Moment hierarchy for a compass–Heisenberg-type model on a bond-depleted body-centred cubic lattice, K = (1, 1), J = 0.5

Spins 1/2 with Pauli matrices σ = (X, Y, Z) sit on an infinite body-centred cubic lattice with 1/4 of its bonds removed. Its 3D cell has two sites (A, B), and B(0,0,−1) is B shifted by (0,0,−1) cells. Each cell's six bonds form two symmetry classes:
class 1, K₁ = 1: x-bonds A–B(0,0,−1), A–B(1,1,−1); y-bonds A–B, A–B(1,1,0) (making sheets)
class 2, K₂ = 1: z-bonds A–A(1,0,0), A–A(0,1,0) (making sheets)
H = Σ K σᵞᵢσᵞⱼ + J Σ σᵢ·σⱼ counts each bond once, with J = 0.5. Here γ is the bond's own axis. Bound the ground-state energy per site, e.

Bounds and proved ranges are rounded outwards (lower ends down, upper ends up). Gaps and percentages come from the printed numbers.

Let k₁, k₂ be the means of ⟨σᵞσᵞ⟩ over each class and c₁, c₂ those of ⟨σ·σ⟩ over each class. Then e = 2k₁ + k₂ + c₁ + 0.5 c₂. A symmetry that permutes the bonds' axes permutes X, Y and Z with them, by a rotation that includes time reversal if the permutation is odd. One bond is diagonal in Bell states, with levels −2.5, −0.5, 1.5, 1.5. Term by term, e ≥ −3 × 2.5 = −7.5000.

Any state bounds e from above. These repeat a unit along the given cell vectors, perhaps with commuting or disjoint gates on top, so that interval arithmetic can evaluate them on the infinite lattice.
optimized unit | repeated by | e ≤
four unentangled spins | (1,1,0) (1,−1,0) (0,0,1) | −2.5833
four spins with 12 commuting gates exp(−iθSᶻSᶻ), one a bond, in local axes | (1,1,0) (1,−1,0) (0,0,1) | −2.9623
one 16-site cluster | (2,2,0) (1,−1,1) (1,−1,−1) | −2.8093
one 8-site cluster joined by two 4-site gates | (1,1,1) (1,1,−1) (1,−1,0) | −2.9556

The matrix ⟨P†Q⟩ over any list of operators is positive semidefinite in every state. A ground state averaged over symmetries keeps its energy, so entries can be equated under translations and 8 point operations, and many vanish or coincide by spin symmetries and time reversal. Optimizing over the remaining entries, or moments, is a semidefinite program, whose dual certificate is verified in interval arithmetic. Lists are centred on A and B, with 1 included, and reach is the sum of an operator's sites' distances from the centre, in bonds. For example, with A, B(0,0,−1), B, A(1,0,0) as sites 0 to 3, the matrix's real part includes
P \ Q | X₀ | X₁ | X₂ | iZ₀Y₂ | iZ₀Y₃
X₀ | 1 | k₁ | ⟨X₀X₂⟩ | k₁ | ⟨Y₀Y₃⟩
X₁ | k₁ | 1 | ⟨X₁X₂⟩ | 0 | 0
X₂ | ⟨X₀X₂⟩ | ⟨X₁X₂⟩ | 1 | −⟨Z₀Z₂⟩ | 0
iZ₀Y₂ | k₁ | 0 | −⟨Z₀Z₂⟩ | 1 | ⟨Y₂Y₃⟩
iZ₀Y₃ | ⟨Y₀Y₃⟩ | 0 | 0 | ⟨Y₂Y₃⟩ | 1

rung | operators added (how many at each centre) | moments | e ≥ | relative gap to −2.9623 | uncertified k₁, k₂, c₁, c₂ | seconds
1 | X, Y, Z to reach 1 (27+15); H's own bond strings to reach 1 (24+12) | 27 | −3.6451 | 23% | −0.50, −0.47, −1.53, −1.31 | <0.1
2 | X, Y, Z to reach 3 (273+231); H's own bond strings to reach 3 (144+96) | 1230 | −3.6451 | 23% | −0.50, −0.47, −1.53, −1.31 | 2
3 | other Pauli strings on bonds to reach 1 (48+24) | 1230 | −3.2450 | 9.5% | −0.46, −0.45, −1.31, −1.15 | 2
4 | X, Y, Z to reach 4 (567+513); other Pauli strings on bonds to reach 3 (288+192) | 2736 | −3.1788 | 7.3% | −0.44, −0.45, −1.27, −1.13 | 17

Starting from rung 3's −3.2450, each group of operators is either dropped or extended by one shell, and the extensions' gains were used to choose rung 4:
operators | e ≥ if dropped | next reach (how many) | moments | e ≥ if extended
X, Y, Z | −3.6451 | 4 (567+513) | 1598 | −3.1900
H's own bond strings | −3.2450 | not run | – | –
other Pauli strings on bonds | −3.6451 | 3 (288+192) | 2368 | −3.1903
Of the extensions that were run, that of X, Y, Z gains most, 0.055 or 19% of that rung's gap.

Rung 4 raises the −7.5000 found by hand to −3.1788, with a separate certificate that isn't printed. So −3.1788 ≤ e ≤ −2.9623, which is 0.3790 to 0.5955 below the unentangled state's −2.5833. Diagonalizing 16 sites with periods (2,2,0) (1,−1,1) (1,−1,−1) gives an uncertified −3.1994, which the lower bound rules out for the infinite lattice. Minimizing and maximizing a mean under rung 3 and e ≤ −2.9623 bounds it too.
symmetry-averaged mean | rung 4, uncertified | best trial state | proved range
k₁ | −0.444 | −0.338 | −0.598 to −0.143
k₂ | −0.452 | −0.572 | −0.920 to −0.014
c₁ | −1.274 | −1.196 | not run
c₂ | −1.129 | −1.036 | −1.409 to −0.395

At other values of J, rung 3 and a state with commuting gates, its repeating unit and angles chosen afresh for each row, give these bounds, beside the rung's uncertified means:
J | e ≥ | e ≤ | relative gap | k₁ | k₂ | c₁ | c₂
−0.1 | −1.4991 | −1.3357 | 12% | −0.45 | −0.54 | 0.25 | 0.004
0.1 | −1.7900 | −1.6309 | 9.8% | −0.45 | −0.55 | −1.12 | −1.07
0.3 | −2.4989 | −2.2823 | 9.5% | −0.46 | −0.48 | −1.27 | −1.13
0.7 | −4.0021 | −3.6509 | 9.6% | −0.46 | −0.43 | −1.32 | −1.16
0.9 | −4.7636 | −4.3434 | 9.7% | −0.45 | −0.42 | −1.33 | −1.16
1.3 | −6.2926 | −5.7336 | 9.7% | −0.45 | −0.41 | −1.33 | −1.16